Certified bond orders and spin correlations of a C₁₂H₁₂ hydrocarbon with one octagon in the Pariser–Parr–Pople model

The molecule is C₁₂H₁₂, with the SMILES C=CC1=CC=CC(C=C)=CC=C1. Its 12 carbons, numbered in that order, have one π orbital each, and the 12 bonds are 1–2–…–9, 10–11–12, 3–12 and 7–10. The Hamiltonian is H = −Σ tᵢⱼhᵢⱼ + U Σ nᵢ↑nᵢ↓ + Σ Vᵢⱼ(nᵢ − 1)(nⱼ − 1), where hᵢⱼ = Σσ (c†ᵢσ cⱼσ + h.c.) hops along a bond. The hopping tᵢⱼ is 2.6 eV on 1–2 and 8–9, 2.2 eV on 2–3 and 7–8, and 2.4 eV on the other bonds, with U = 8 eV. The geometry is idealized as flat, with bonds of 1.4 Å, regular rings, radial bonds from the rings and 120° angles in the chains; 1–2–3–4 and 10–7–8–9 are trans. The last sum has each pair of atoms once. At r Å apart, Vᵢⱼ is the screened form U/(2√(1 + 0.6117r²)) rounded to 0.01 eV, which at the shortest distances gives 2.70 eV at 1.40 Å, 1.93 eV at 2.328 Å and 1.87 eV at 2.42 Å.

Consider the lowest state of this finite lattice model with 12 π electrons and total spin S = Sᶻ = 0, or the equal mixture if there are several. We bound its expectation values of 11 local operators X, such as h₁₂, n₁↑n₁↓ and S₁·S₂. A bond's order is ⟨hᵢⱼ⟩/2.

Bounds are rounded outwards (lower ones down, upper ones up). Ratios and percentages come from the printed numbers.

The Hückel levels are ±5.170, ±4.362, ±3.394, ±2.813, ±2.023 and 0 (twice) eV, so 12 free electrons leave an open shell, with two in the two orbitals at 0 eV. A Lanczos vector of spin 0 over 853,776 determinants shows that the lowest singlet has ⟨H⟩ ≤ −22.8266 eV, against −20.6602 eV for the best determinant found, a correlation energy of 2.1664 eV. So that singlet's ⟨X⟩ lies between the least and greatest values over all moments that obey its ceiling on ⟨H⟩, make ⟨A†B⟩ a positive semidefinite matrix, and have ⟨A†Z⟩ = 0 for Z = Σnᵢ − 12 and the total Sᶻ and S⁺. They are also invariant under spin rotations, particle–hole conjugation and the symmetry (1↔9, 2↔8, 3↔7, 4↔10, 5↔11, 6↔12). A and B run over 1, cᵢσ, nᵢ, nᵢ↑nᵢ↓, cᵢ↑cᵢ↓ and the spins Sᵢ and the families below, together with adjoints, spin-rotated images and i ↔ j.

level | added | moments | ⟨H⟩ ≥ | room under the ceiling | room/correlation energy | seconds for all X
1 | nᵢ↓cᵢ↑ on the 12 atoms | 216 | −25.7984 | 2.9718 | 137% | 2.4
2 | c†ᵢσ cⱼσ′ and cᵢσ cⱼσ′ on the 12 bonds; Sᶻᵢcⱼ↑ + S⁻ᵢcⱼ↓ on the 12 bonds | 643 | −23.7619 | 0.9353 | 43% | 9.7
3 | nᵢcⱼ↑ on the 12 bonds; c†ⱼ↓cᵢ↑cᵢ↓ on the 12 bonds; Sᶻᵢcₖ↑ + S⁻ᵢcₖ↓ on the 14 pairs i, k two bonds apart | 1866 | −23.4352 | 0.6086 | 28% | 130
4 | stationarity conditions, ⟨[H, A†B]⟩ = 0, true of any eigenstate, for A and B of the form cᵢ↑ or nᵢ↓cᵢ↑ | 1926 | −23.4352 | 0.6086 | 28% | 140

Each end of each interval on ⟨X⟩ has its own verified certificate.

X | level 1 | level 2 | level 3 | level 4 | symmetry-averaged trial state
h₁₂ | [0.50, 2.00] | [1.05, 1.94] | [1.196, 1.902] | [1.196, 1.902] | 1.656
h₂₃ | [−0.21, 1.65] | [0.18, 1.30] | [0.275, 1.176] | [0.275, 1.176] | 0.697
h₃₄ | [−0.08, 1.85] | [0.37, 1.66] | [0.491, 1.556] | [0.491, 1.556] | 1.034
h₃,₁₂ | [−0.08, 1.86] | [0.37, 1.66] | [0.496, 1.559] | [0.496, 1.559] | 1.046
h₄₅ | [−0.01, 1.93] | [0.44, 1.74] | [0.561, 1.649] | [0.561, 1.649] | 1.133
h₁₂ − h₂₃ | [−0.90, 2.09] | [−0.11, 1.66] | [0.123, 1.548] | [0.123, 1.548] | 0.959
n₁↑n₁↓ | [0.00, 0.38] | [0.050, 0.241] | [0.065, 0.218] | [0.065, 0.218] | 0.136
n₃↑n₃↓ | [0.03, 0.39] | [0.084, 0.269] | [0.099, 0.240] | [0.099, 0.240] | 0.162
S₁·S₂ | [−0.72, 0.72] | [−0.62, −0.23] | [−0.591, −0.296] | [−0.591, −0.296] | −0.471
S₂·S₃ | [−0.67, 0.67] | [−0.35, 0.09] | [−0.286, 0.055] | [−0.286, 0.055] | −0.094
S₄·S₆ | [−0.68, 0.68] | [−0.32, 0.44] | [−0.090, 0.155] | [−0.090, 0.155] | 0.084

Level 3 proves that bond 1–2 has a higher order than 2–3. No level proves that the spins on atoms 4 and 6 are ferromagnetically correlated, as in the trial state. Subtracting level 4's intervals of h₁₂ and h₂₃ would give [0.020, 1.627], 1.13 times as wide as bounding the difference itself. Stationarity narrows no interval at these digits.

A worse trial state raises the ceiling. At level 3 the interval for h₂₃ then grows like this:

ceiling raised by | room | interval | width/√room
0 | 0.6086 | [0.275, 1.176] | 1.2
0.6 | 1.2086 | [0.093, 1.344] | 1.1
2 | 2.6086 | [−0.203, 1.586] | 1.1
9 | 9.6086 | [−1.056, 1.987] | 0.98

From the first row to the third, the width goes as the room to the power 0.47, near the ½ expected if the least energy at fixed ⟨X⟩ is quadratic in ⟨X⟩.